Is there a bond in the 4fσ state of BeHe⁵⁺?

An electron in ℝ³ has H = −½Δ − 4/r_A − 2/r_B in atomic units, with A and B fixed R apart. In ξ = (r_A+r_B)/R and η = (r_B−r_A)/R, the level that becomes 4f in the united atom, 4fσ, has axial angular momentum m = 0, no node in ξ and 3 nodes in η. With its energy E(R), does W = E + 8/R have a well, or dip under its limit at infinite R?

Bounds are rounded outwards (lower ones down, upper ones up), with distances after "good to" rounded up. The percentage and the limit on t come from the printed numbers, and are rounded down.

1sσ, 2pσ, 3dσ and 4fσ never cross, so at large R they end at −8 (n = 1 on A), −2 (n = 1 on B), −2 (n = 2 on A) and −8/9 (n = 3 on A), 4fσ with parabolic numbers n₁ = 0, n₂ = 2. There W ≈ −8/9 + 6/R − 9/(2R²) − 9/R³ (uncertified), which repels at long range through the charges 2 and 3 of the fragments.

With E = −2p²/R², 2r_Ar_B(H−E) is the sum of X = −∂(ξ²−1)∂ + p²(ξ²−1) − 6Rξ on ξ > 1 and Y = −∂(1−η²)∂ + p²(1−η²) − 2Rη on |η| < 1. X's lowest eigenvalue α and Y's fourth β grow with p and cancel at the level, so 4fσ lies above a trial energy exactly when α + β > 0 there. On Laguerre and Legendre series, X and Y are diagonal plus a sum of squares. Dropping the squares beyond a cut gives exact floors under α and β, and zeroing the coefficients beyond it gives ceilings. At R = 8.1, cuts at N Laguerre and L Legendre terms give:
N | L | W ≥ | W ≤ | above −8/9?
2 | 5 | −3.351 | −0.116 | undecided
2 | 7 | −0.366 | −0.214 | yes
2 | 9 | −0.296 | −0.255 | yes
2 | 11 | −0.263 | −0.259 | yes

By the virial theorem the product RE falls as R grows, with slope −⟨−½Δ⟩. So a floor under E at R keeps W ≥ −8/9 inwards as far as (RE + 8)/(−8/9). From R = 60:
E(60) ≥ −0.924, so RW ≥ 60×(−0.924) + 8 = −47.44, good to 53.4.
E(53.4) ≥ −0.928, so RW ≥ 53.4×(−0.928) + 8 = −41.5552, good to 46.8.
E(46.8) ≥ −0.934, so RW ≥ 46.8×(−0.934) + 8 = −35.7112, good to 40.2.
E(40.2) ≥ −0.942, so RW ≥ 40.2×(−0.942) + 8 = −29.8684, good to 33.7.
E(33.7) ≥ −0.953, so RW ≥ 33.7×(−0.953) + 8 = −24.1161, good to 27.2.
E(27.2) ≥ −0.97, so RW ≥ 27.2×(−0.97) + 8 = −18.384, good to 20.7.
E(20.7) ≥ −0.998, so RW ≥ 20.7×(−0.998) + 8 = −12.6586, good to 14.3.
E(14.3) ≥ −1.06, so RW ≥ 14.3×(−1.06) + 8 = −7.158, good to 8.1.
E(8.1) ≥ −1.25, so RW ≥ 8.1×(−1.25) + 8 = −2.125, good to 2.4.
E(2.4) ≥ −1.4, so RW ≥ 2.4×(−1.4) + 8 = 4.64, which isn't negative.
These 10 steps (60 ms) prove W ≥ −8/9 for all R ≤ 60. They exclude neither a well above −8/9 nor one beyond 60. The 6/R alone would allow steps of 6/(8/9) ≈ 6.75; the first is 6.6, and the shortest but the last 5.7.

At R = 8.1, E ≤ −1.2477 lies at least 0.358 under −8/9, which is at least 36.2% of the repulsion 8/8.1. Multiplying both charges by t and dividing R by t multiplies E by t² and the repulsion by t³, so 4fσ would dip under its limit for t < 0.362.